Bound states of a waveguide link with two leads

· ↑ · · · · · ·
· A B C · · · ·
· · D E F G H I
· · · · J · · ↓
· K L M N O · ·
P Q R · S · · ·
· · T · · · · ·

The lettered columns are 5, 3, 3, 3, 4, 4, 3 and 4 wide, and the rows, from the top, 5, 4, 4, 3, 4 and 3 high. Each arrow continues its row or column to infinity. With hard walls, bound the eigenvalues λₙ of −∇² below the continuum.

Bounds are rounded outwards (lower ones down, upper ones up). Gaps and binding energies come from the printed numbers.

The leads are 3 and 4 wide, so the continuum's edge is π²/16 = 0.6168503. Cutting off the leads and separating these pieces, with Neumann conditions on all sides that aren't entirely wall, can only lower any level that lies below the edge:

piece | size | hard on | levels/π²
A | 3×5 | left, bottom | (1/6)² + (1/10)² = 17/450; too high: (1/6)² + (3/10)² = 53/450
BC | 6×5 | right, top | (1/12)² + (1/10)² = 61/3600; too high: (1/4)² + (1/10)² = 29/400
DE | 6×4 | left, bottom | (1/12)² + (1/8)² = 13/576; too high: (1/4)² + (1/8)² = 5/64
F | 4×4 | top | 0 + (1/8)² = 1/64; too high: (1/4)² + (1/8)² = 5/64
GH | 7×4 | bottom, top | too high: 0 + (1/4)² = 1/16
I | 4×4 | right, top | (1/8)² + (1/8)² = 1/32; too high: (1/8)² + (3/8)² = 5/32
J | 4×4 | left, right | too high: (1/4)² + 0 = 1/16
KL | 6×3 | left, top | (1/12)² + (1/6)² = 5/144; too high: (1/4)² + (1/6)² = 13/144
M | 3×3 | bottom, top | too high: 0 + (1/3)² = 1/9
N | 4×3 | no side | 0 + 0 = 0; too high: (1/4)² + 0 = 1/16
O | 4×3 | right, bottom, top | too high: (1/8)² + (1/3)² = 73/576
P | 5×4 | left, bottom, top | too high: (1/10)² + (1/4)² = 29/400
QR | 6×4 | right | (1/12)² + 0 = 1/144; too high: (1/4)² + 0 = 1/16
S | 4×4 | left, right, bottom | too high: (1/4)² + (1/8)² = 5/64
T | 3×3 | left, right, bottom | too high: (1/3)² + (1/6)² = 5/36

With eight values below 1/16, at most eight levels lie there. Hard walls around BCDE (6×9, with 13/324) and KLQR (6×7, with 85/1764) prove at least two.

Cut each lead off. A hard wall at the cut raises the levels. A Robin wall with the coefficient κ = √(t − ε), where t is that lead's threshold, can only lower any level that lies below the energy ε. With ε at the edge, finite elements (Lehmann–Goerisch from below, Ritz from above) bracket the count:

lead kept, in widths | Robin levels ≥ | hard levels ≤ | count | time
0 | 0.3158, 0.4005, 0.4785, 0.5150, 0.5304, 0.6090, 0.7628 | 0.3189, 0.4006, 0.4813, 0.5318, 0.6222 | 4 to 6 | 0.6 s
1/2 | 0.3164, 0.4005, 0.4793, 0.5297, 0.5569, 0.6109, 0.7474 | 0.3167, 0.4006, 0.4797, 0.5303, 0.6015, 0.6256 | 5 to 6 | 0.7 s
3/2 | 0.3165, 0.4005, 0.4793, 0.5298, 0.5707, 0.6111, 0.6863 | 0.3166, 0.4006, 0.4795, 0.5300, 0.5789, 0.6129, 0.7503 | 6 | 0.6 s

Putting ε at each level gives the lower bounds below, and trial tails that decay at the rate κ give the upper ones. Binding is the edge minus the upper bound.

n | widest lead's κ | lower | upper | binding/edge | gap/binding
1 | 0.5479 | 0.316509 | 0.316517 | 48.7% | 0.0027%
2 | 0.4649 | 0.400571 | 0.400581 | 35.1% | 0.0046%
3 | 0.3706 | 0.479357 | 0.479401 | 22.3% | 0.032%
4 | 0.2947 | 0.529876 | 0.529938 | 14.1% | 0.071%
5 | 0.2062 | 0.574297 | 0.574306 | 6.90% | 0.021%
6 | 0.07279 | 0.611531 | 0.611546 | 0.86% | 0.28%

So exactly six levels lie below the edge. The maps give the trial probabilities in percent (uncertified), with the sign of ψ, or ± where both signs matter.

n = 1, with under 1% in the leads:
 ·  5 38 22  ·  ·  ·  ·
 ·  · 14 18  3 <1 <1 <1
 ·  ·  ·  · <1  ·  ·  ·
 · <1 <1 <1 <1 <1  ·  ·
<1 <1 <1  · <1  ·  ·  ·
 ·  · <1  ·  ·  ·  ·  ·

n = 2, with under 1% in the leads (rounding makes the sum 99%):
  ·  <1  <1  <1   ·   ·   ·   ·
  ·   ·  <1  <1  <1  <1  <1  <1
  ·   ·   ·   ·  <1   ·   ·   ·
  · +14 +15  <1  <1  <1   ·   ·
 +4 +38 +28   ·  <1   ·   ·   ·
  ·   ·  <1   ·   ·   ·   ·   ·

n = 3, with under 1% in the leads:
  ·  −3  −7  ±1   ·   ·   ·   ·
  ·   ·  <1  +8 +40  +6  <1  <1
  ·   ·   ·   · +18   ·   ·   ·
  ·  <1  <1  +1 +13  +1   ·   ·
 <1  <1  <1   ·  +2   ·   ·   ·
  ·   ·  <1   ·   ·   ·   ·   ·

n = 4, with under 1% in the leads:
  ·  +3  +5  ±1   ·   ·   ·   ·
  ·   ·  −1  −6  −9  −2  <1  <1
  ·   ·   ·   ·  +9   ·   ·   ·
  ·  <1  <1  +2 +48  +2   ·   ·
 <1  <1  <1   · +12   ·   ·   ·
  ·   ·  <1   ·   ·   ·   ·   ·

n = 5, with 28% in the leads:
  ·  +1  +1  <1   ·   ·   ·   ·
  ·   ·  −1  −2  <1  +5 +18 +44
  ·   ·   ·   ·  <1   ·   ·   ·
  ·  <1  <1  <1  <1  <1   ·   ·
 <1  <1  <1   ·  <1   ·   ·   ·
  ·   ·  <1   ·   ·   ·   ·   ·

n = 6, with 7% in the leads:
  · +17 +16  ±3   ·   ·   ·   ·
  ·   · −10 −16 +14  +7  <1  −3
  ·   ·   ·   ·  +4   ·   ·   ·
  ·  <1  <1  <1  −2  <1   ·   ·
 <1  <1  <1   ·  −1   ·   ·   ·
  ·   ·  <1   ·   ·   ·   ·   ·